An acceptor in a spherical valence band in an exchange field

The Luttinger parameters are γ₁ = 1 and γ₂ = γ₃ = 0.1. With spin-3/2 matrices J, in effective atomic units, H = 0.625p² − 0.1(p·J)² − 0.2J_z − 1/r. Enclose E, the lowest level with F_z = L_z + J_z = 1/2 and odd parity, in the 3D continuum.

Bounds are rounded outwards (lower ones down, upper ones up), and each ε up to which W ≥ 0 is proved is rounded down. Gaps and percentages come from the printed numbers.

The bands' inverse masses are 0.8 and 1.2. At p = 0 the states J_z = 3/2, 1/2, −1/2, −3/2 have energies −0.3, −0.1, 0.1 and 0.3, so the lowest edge is E₀ = −0.3. The kinetic energy is ½p·Gp for a 12×12 matrix G, whose symmetric choice has eigenvalues 0.6 (×4), 1.1 (×6) and 1.5 (×2). The momenta commute, so 0.2iε_abc J_c can be added to G_ab for free, which makes them 0.8 (×10) and 2 (×2).

The kinetic energy is at least 0.4p², and the sector's lowest Coulomb level has n = 2, so E ≥ −1/(2·0.8·2²) − 0.3 ≥ −0.4563. From above, the trial function r e^(−λr) with nℓ, m, spin = 2p, −1, 3/2 has ⟨H⟩ = 0.52λ² − 0.5λ − 0.3, and λ = 0.48 gives E ≤ −0.4201.

To prove E ≥ ε, show that H − ε has no negative eigenvalue. For a share t of the kinetic energy, write H − ε = [t(p² + λ²)/2 − 1/r] + W. The bracket is diagonal in the Sturmians, which are Coulomb functions with the common exponent λ and ⟨1/r⟩ = 1. Its entries are tλn − 1, with n = radial nodes + ℓ + 1, so only the first few are negative. W is a sum of squares ‖Xψ‖². Projecting each Xψ on a few Sturmians can only lower it, and leaves a finite matrix (Bazley–Fox).

Now every square is projected on n ≤ N + 1 and ℓ ≤ max ℓ + 1. The upper bound is Rayleigh–Ritz's on n ≤ N, with its own λ, and both are checked in interval arithmetic.
N | max ℓ | functions | λ | t | lower | upper | gap/binding | seconds, given λ
2 | 1 | 3 | 0.55 | 0.798 | −0.4250 | −0.4214 | 0.029 | 0.09
3 | 2 | 6 | 0.55 | 0.798 | −0.42400 | −0.4224 | 0.013 | 0.1
4 | 3 | 13 | 0.55 | 0.798 | −0.42378 | −0.42347 | 0.0025 | 0.1
6 | 5 | 31 | 0.55 | 0.798 | −0.423690 | −0.423648 | 3.4e-4 | 0.1
8 | 6 | 53 | 0.55 | 0.798 | −0.4236749 | −0.42366731 | 6.1e-5 | 0.1
11 | 7 | 102 | 0.55 | 0.798 | −0.4236700 | −0.42366800 | 1.6e-5 | 0.2
15 | 8 | 162 | 0.55 | 0.798 | −0.42366862 | −0.42366815 | 3.8e-6 | 0.3
21 | 9 | 300 | 0.55 | 0.798 | −0.423668261 | −0.423668160 | 8.2e-7 | 0.7
The binding energy obeys 0.123668160 ≤ E₀ − E ≤ 0.123668261, and relative gaps use its lower end. The earlier lower bound falls short of the best upper one by 26% (heaviest mass).

At N = 11 and ε = −0.4236700, W = ½p·(G − 0.798)p + diag(0.0029725, 0.2029725, 0.4029725, 0.6029725).

Keeping only the lowest angular momenta, at N = 11 and the same λ, with t searched afresh:
max ℓ | its weight in ψ at N = 21 (uncertified) | lower | upper
1 | 0.99466 | −0.42416 | −0.4225
3 | 0.00533 | −0.4236709 | −0.4236660
5 | 6.4e-6 | −0.4236700 | −0.42366800

At N = 11 and λ = 0.55, a small t leaves more Sturmians with tλn < 1, and a large t makes W ≥ 0 fail sooner:
t | 1/(tλ) | W ≥ 0 is proved up to ε = | lower
0.08 | 22.7 | −0.3121 | none found
0.2 | 9.09 | −0.3303 | −0.423719
0.4 | 4.55 | −0.3605 | −0.423691
0.79 | 2.30 | −0.4195 | −0.4236702
0.798 | 2.28 | −0.4207 | −0.4236700

The best Ritz function's moments (uncertified), with the first trial's in brackets, are ⟨1/r⟩ ≈ 0.252 (0.240), ⟨r⟩ ≈ 4.99 (5.21), ⟨p²⟩ ≈ 0.257 (0.230), ⟨J_z⟩ ≈ 1.49 (1.50) and ⟨J_z²⟩ ≈ 2.23 (2.25).

Other levels, bounded the same way:
sector | level | lower | upper | level − E ≥ | ≤
F_z = 3/2, even | 1 | −0.81579 | −0.81576 | −0.39213 | −0.39209
F_z = 1/2, even | 1 | −0.61876 | −0.61869 | −0.19510 | −0.19502
F_z = 3/2, odd | 1 | −0.43968 | −0.43967 | −0.01602 | −0.01600

Varying the coefficient of −J_z:
coefficient of −J_z | E₀ | binding at least | at most
0 | 0 | 0.15119 | 0.15121
0.1 | −0.15 | 0.12594 | 0.12595
0.2 | −0.3 | 0.12366 | 0.12367
0.4 | −0.6 | 0.12235 | 0.12237
0.8 | −1.2 | 0.12161 | 0.12163